Cutting a C₂₀H₁₄ non-Kekulé diradical with four hexagons into fragments: lower bounds in the Hubbard model

The molecule is C₂₀H₁₄, with the SMILES [CH2]C([CH2])=C1C=CC2=CC=CC3=CC4=CC=CC=C4C1=C23. Its 20 carbons, numbered in that order, have one π orbital each, and the 23 bonds are 1–2–3, 4–5–…–20, 2–4, 4–19, 7–20, 11–20 and 13–18. The Hamiltonian is H = −t Σ hᵢⱼ + U Σ nᵢ↑nᵢ↓, where hᵢⱼ = Σσ (c†ᵢσ cⱼσ + h.c.) hops along a bond. Here t = 1 and U = 2, so energies are in units of t.

We bound E₀, the lowest energy of this finite lattice model with 20 π electrons, using interacting pieces of at most six atoms.

Bounds are rounded outwards (lower ones down, upper ones up), unless marked “about”. Gaps and percentages come from the printed numbers.

From above, the best determinant found, with Sᶻ = 1, gives −17.319 and a matrix-product state of bond dimension 300 gives E₀ ≤ −18.416, with a hopping energy of −25.5. For a lower bound, put xᵢ = nᵢ − 1 and qᵢ = xᵢ²/2. Since Σxᵢ = 0, the on-site terms equal 2Σqᵢ. If H is cut into pieces, E₀ is at least the sum of their lowest eigenvalues, each taken over all electron numbers N and spins S (Anderson's bound).

Start with the bonds. Each term is shared equally among those of the 23 pieces that contain it. Like pieces share a row.

piece | how many | N, S | energy ≥
−h₁₂ + 2q₁ + (2/3)q₂ | 2 | 2, 0 | −1.4416
−h₂₄ + (2/3)(q₂ + q₄) | 7 | 2, 0 | −1.6943
−h₄₅ + (2/3)q₄ + q₅ | 8 | 2, 0 | −1.6263
−h₅₆ + q₅ + q₆ | 6 | 2, 0 | −1.5616

So E₀ ≥ −2×1.4416 − 7×1.6943 − 8×1.6263 − 6×1.5616 = −37.1233. The pieces' ground states disagree: ⟨q₂⟩ is 0.171 in {1, 2} but 0.209 in {2, 4} (the symmetry-averaged trial state has 0.186). Moving a little of a term to the piece where it contributes the higher energy raises the sum.

The next table tunes the shares, then adds a free-electron piece that spans the whole graph (its minimum is −Σ|one-electron levels|), and then lets overlapping pieces trade terms Sᵢ·Sⱼ, xᵢxⱼ and longer hops that cancel in the sum. A piece that lies inside a larger one is dropped. A linking piece is a bond that those rings miss, with its neighbours if that makes at most six.

pieces | how many | atoms in each | equal | tuned | free piece | trades | gap/hopping energy | seconds
bonds | 23 | 2 | −37.13 | −37.08 | −24.58 | −24.58 | 24% | 4.8
stars (an atom and its neighbours) | 18 | 3–4 | −22.66 | −20.90 | −20.78 | −20.70 | 9.0% | 7.4
connected triples | 34 | 3 | −25.47 | −24.21 | −21.95 | −21.89 | 14% | 14
hexagons with linking pieces | 5 | 6 | −21.90 | −21.72 | −20.56 | −20.37 | 7.7% | 19
connected sets of four | 58 | 4 | −25.88 | −20.66 | −20.56 | −19.97 | 6.1% | 87
bonds with all their neighbours | 21 | 4–6 | −22.88 | −20.44 | −20.34 | −19.35 | 3.7% | 100

For the bonds with all their neighbours, the three steps remove 55%, 2% and 22% of the equal shares' gap. The connected sets of four end above the hexagons with linking pieces, although the latter have up to six atoms. Without the free piece, the tuned bonds do worse than simply dropping U, which gives about −26.80.

Here is a whole certificate on the hexagons with linking pieces, with the shares from the column “free piece” rounded. A piece's slack is its mean in the trial state less its bound.

piece | copies | N, S | energy ≥ | slack
−(h₁₂ + h₂₃) − 0.9h₂₄ − 0.3(h₄₅ + h₄,₁₉) + 2(q₁ + q₂ + q₃) + 1.6q₄ − 0.2q₅ + 0.3q₁₉ | 1 | 5, 1/2 or 7, 1/2 | −2.745 | 0.146
−0.5(h₄₅ + h₆₇) − 0.2(h₄,₁₉ + h₇,₂₀) − 0.9h₅₆ − 0.1h₁₉,₂₀ + 0.4q₄ + 2.2q₅ + 2q₆ + 1.2q₇ + 0.6q₁₉ + 0.7q₂₀ | 1 | 6, 0 | −1.839 | 0.347
−0.5(h₇₈ + h₁₀,₁₁) − 0.1(h₇,₂₀ + h₁₁,₂₀) − 0.9(h₈₉ + h₉,₁₀) + 0.8q₇ + 2(q₈ + q₉ + q₁₀) + q₁₁ + 0.1q₂₀ | 1 | 6, 0 | −2.395 | 0.298
−0.4(h₁₁,₁₂ + h₁₂,₁₃) − 0.3(h₁₁,₂₀ + h₁₉,₂₀) − 0.1h₁₃,₁₈ − 0.2h₁₈,₁₉ + q₁₁ + 2q₁₂ + 0.8q₁₃ + 0.5q₁₈ + 1.1q₁₉ + 1.2q₂₀ | 1 | 6, 0 | −1.091 | 0.565
−0.5(h₁₃,₁₄ + h₁₇,₁₈) − 0.2h₁₃,₁₈ − (h₁₄,₁₅ + h₁₅,₁₆) − 0.9h₁₆,₁₇ + 1.2q₁₃ + 2(q₁₄ + q₁₅ + q₁₆ + q₁₇) + 1.5q₁₈ | 1 | 6, 0 | −3.327 | 0.290
−0.1(h₂₄ + h₅₆ + h₈₉ + h₉,₁₀ + h₁₆,₁₇) − 0.2h₄₅ − 0.5(h₄,₁₉ + h₆₇ + h₇₈ + h₁₀,₁₁ + h₁₃,₁₄ + h₁₇,₁₈) − 0.7(h₇,₂₀ + h₁₃,₁₈) − 0.6(h₁₁,₁₂ + h₁₁,₂₀ + h₁₂,₁₃ + h₁₉,₂₀) − 0.8h₁₈,₁₉ | 1 | free | −9.226 | 0.560

So E₀ ≥ −2.745 − 1.839 − 2.395 − 1.091 − 3.327 − 9.226 = −20.623. The slacks add up to 2.206, which is this certificate's gap up to rounding, and 26% of that lies in the piece on {11, 12, 13, 18, 19, 20}. The best entry in the table of all the cuts gives −19.35 ≤ E₀ ≤ −18.416.